A lower bound from overlapping impurity models for a 12-site piece of the triangular lattice in the Hubbard model

The sites, with one orbital each, lie on a triangular grid:

     1
   2   3       4   5
 6   7   8   9  10
              11  12

The 19 nearest-neighbour bonds are 1–2–3, 4–5, 6–7–…–12, 1–3, 2–6, 2–7, 3–7, 3–8, 4–9, 4–10, 5–10, 9–11 and 10–12. The Hamiltonian is H = −t Σ hᵢⱼ + U Σ nᵢ↑nᵢ↓, where hᵢⱼ = Σσ (c†ᵢσ cⱼσ + h.c.) hops along a bond. Here t = −1 and U = 2, so energies are in units of |t|.

We bound E₀, the lowest energy of this finite lattice model with 14 electrons, by writing H as small impurity models plus free electrons.

Bounds are rounded outwards (lower ones down, upper ones up). Gaps and their percentages come from the printed numbers.

The one-electron levels are −2.147, −1.618, −1.573, −1.503, −1.183, −1, −0.066, 0.618, 0.942, 1, 3.130 and 3.401, so 14 free electrons close a shell below a gap of 0.684. The best determinant found gives −9.948 and a Lanczos vector of spin 0 over 627,264 determinants gives E₀ ≤ −10.603. The difference, 0.655, serves as the correlation energy.

Let P be the spin-summed density matrix of free electrons at a temperature τ. For τ = 0.3, the best of seven tried for single sites, the chemical potential is 0.19 and the occupations, each rounded from its full value, are over 1.99 (×2), 1.99 (×2), 1.98, 1.96, 1.41, 0.39, 0.15, 0.13 and under 0.01 (×2). In P, site i is tied to just one other orbital, its bath fᵢ ∝ Σ Pᵢⱼcⱼ over j ≠ i. Since 2n↑n↓ = (n − 1)² + (n − 1), we take from H, for each site, the two-orbital piece (nᵢ − 1)² − vΣσ(c†ᵢσfᵢσ + h.c.) + a(nᵢ − 1) + b(Σσ f†ᵢσfᵢσ − 1), with fᵢ normalized. What remains has no interaction, and the lowest energies of all the parts add up to a lower bound, although the fᵢ overlap. A piece's lowest energy is taken over all electron numbers. Below, fᵢ is row i of 100P, rounded and without its smallest entries, for the first of the equivalent sites; v, a and b are tuned; and the slack is the piece's mean in the symmetry-averaged trial state less its bound.

sites | fᵢ ∝ | v | a | b | energy ≥ | slack
1, 6 | −56c₃ − 51c₂ + 22c₆ + 16c₇ + 16c₈ + 10c₉ − 4c₅ − 4c₁₀ − 4c₁₂ | 0.41 | −0.63 | −0.28 | −0.4810 | 0.070
2 | −51c₁ − 51c₆ − 37c₃ − 37c₇ + 15c₈ + 15c₉ − 6c₅ − 6c₁₂ − 4c₁₀ | 0.69 | −0.81 | −0.24 | −1.0228 | 0.060
3, 7 | −56c₁ − 46c₈ − 37c₂ − 31c₇ + 16c₆ − 6c₉ + 4c₄ + 4c₁₀ + 4c₁₁ | 0.47 | −0.86 | −0.32 | −0.6157 | 0.070
4, 11 | −67c₅ − 44c₁₀ − 36c₉ + 25c₁₂ + 15c₁₁ + 4c₃ + 4c₇ | 0.6 | −0.65 | −0.17 | −0.8399 | 0.036
5, 12 | −67c₄ − 43c₁₀ + 25c₁₁ + 17c₈ + 10c₁₂ − 6c₂ − 4c₁ − 4c₆ + 4c₉ | 0.35 | −0.62 | −0.22 | −0.3858 | 0.051
8 | −53c₉ − 46c₃ − 46c₇ + 17c₅ + 17c₁₂ + 16c₁ + 16c₆ + 15c₂ + 8c₁₀ | 0.63 | −0.73 | −0.51 | −0.8639 | 0.038
9 | −53c₈ − 36c₄ − 36c₁₁ − 32c₁₀ + 15c₂ + 10c₁ + 10c₆ − 6c₃ − 6c₇ + 4c₅ + 4c₁₂ | 0.29 | −0.42 | 0.06 | −0.2998 | 0.104
10 | −44c₄ − 44c₁₁ − 43c₅ − 43c₁₂ − 32c₉ + 8c₈ − 4c₁ − 4c₂ + 4c₃ − 4c₆ + 4c₇ | 0.73 | −0.69 | 0.1 | −1.1478 | 0.042

The 12 pieces add up to at least −7.9791. H's one-body matrix less theirs has eigenvalues e = −0.5663, 0.1766, 0.2802, 0.4945, 0.6240, 0.7959, 0.7986, 0.8013, 0.8027, 0.8075, 2.4930 and 3.2321, and the remainder is Σ e(n − 1) over those orbitals, plus (U/2)(14 − 12) = 2. With 14 electrons Σ e(n − 1) is at least −5.534, so E₀ ≥ 2 − 5.534 − 7.9791 = −11.5131. The 12 pieces' slacks add up to 0.698, which is 77% of the 0.9101 between this and the upper bound. The pieces take so much hopping that the gap at the Fermi level shrinks from 0.684 to almost nothing in the remainder.

With P unrounded, τ sets how far the baths reach. A piece can also be a bond with its baths (orthogonalized to it and each other), any one-body terms and tuned shares of U. Each bound is found and verified in about 0.2 s for sites and 1.1 s for bonds, and gaps are shares of the correlation energy.

τ | neighbours' share of Σ Pᵢⱼ², i ≠ j | E₀ ≥ from 12 sites | gap | E₀ ≥ from 19 bonds | gap
0.1 | 84% | −11.854 | 191% | −11.036 | 66%
0.2 | 87% | −11.638 | 158% | −11.030 | 65%
0.3 | 90% | −11.487 | 135% | −11.032 | 65%
0.5 | 94% | −11.525 | 141% | −11.001 | 61%
0.7 | 97% | −11.823 | 186% | −10.979 | 57%
1 | 99% | −12.083 | 226% | −10.975 | 57%
2 | 99.9% | −12.165 | 238% | −10.997 | 60%

Without baths, the bounds and gaps are −14.174 (545%) for sites, −12.997 (365%) for bonds, −11.991 (212%) for triples and −11.383 (119%) for connected sets of four. At best, −10.975 ≤ E₀ ≤ −10.603. At other U, the best of those temperatures give:

U | best determinant | E₀ ≤ | τ | E₀ ≥ from sites | gap | τ | E₀ ≥ from bonds | gap
0.5 | −16.1187 | −16.1603 | 0.1 | −16.2472 | 209% | 0.1 | −16.1910 | 74%
1 | −14.059 | −14.225 | 0.2 | −14.542 | 191% | 0.1 | −14.341 | 70%
4 | −2.612 | −4.238 | 0.5 | −6.193 | 120% | 2 | −5.101 | 53%
8 | 8.490 | 6.255 | 1 | 2.849 | 152% | 2 | 4.776 | 66%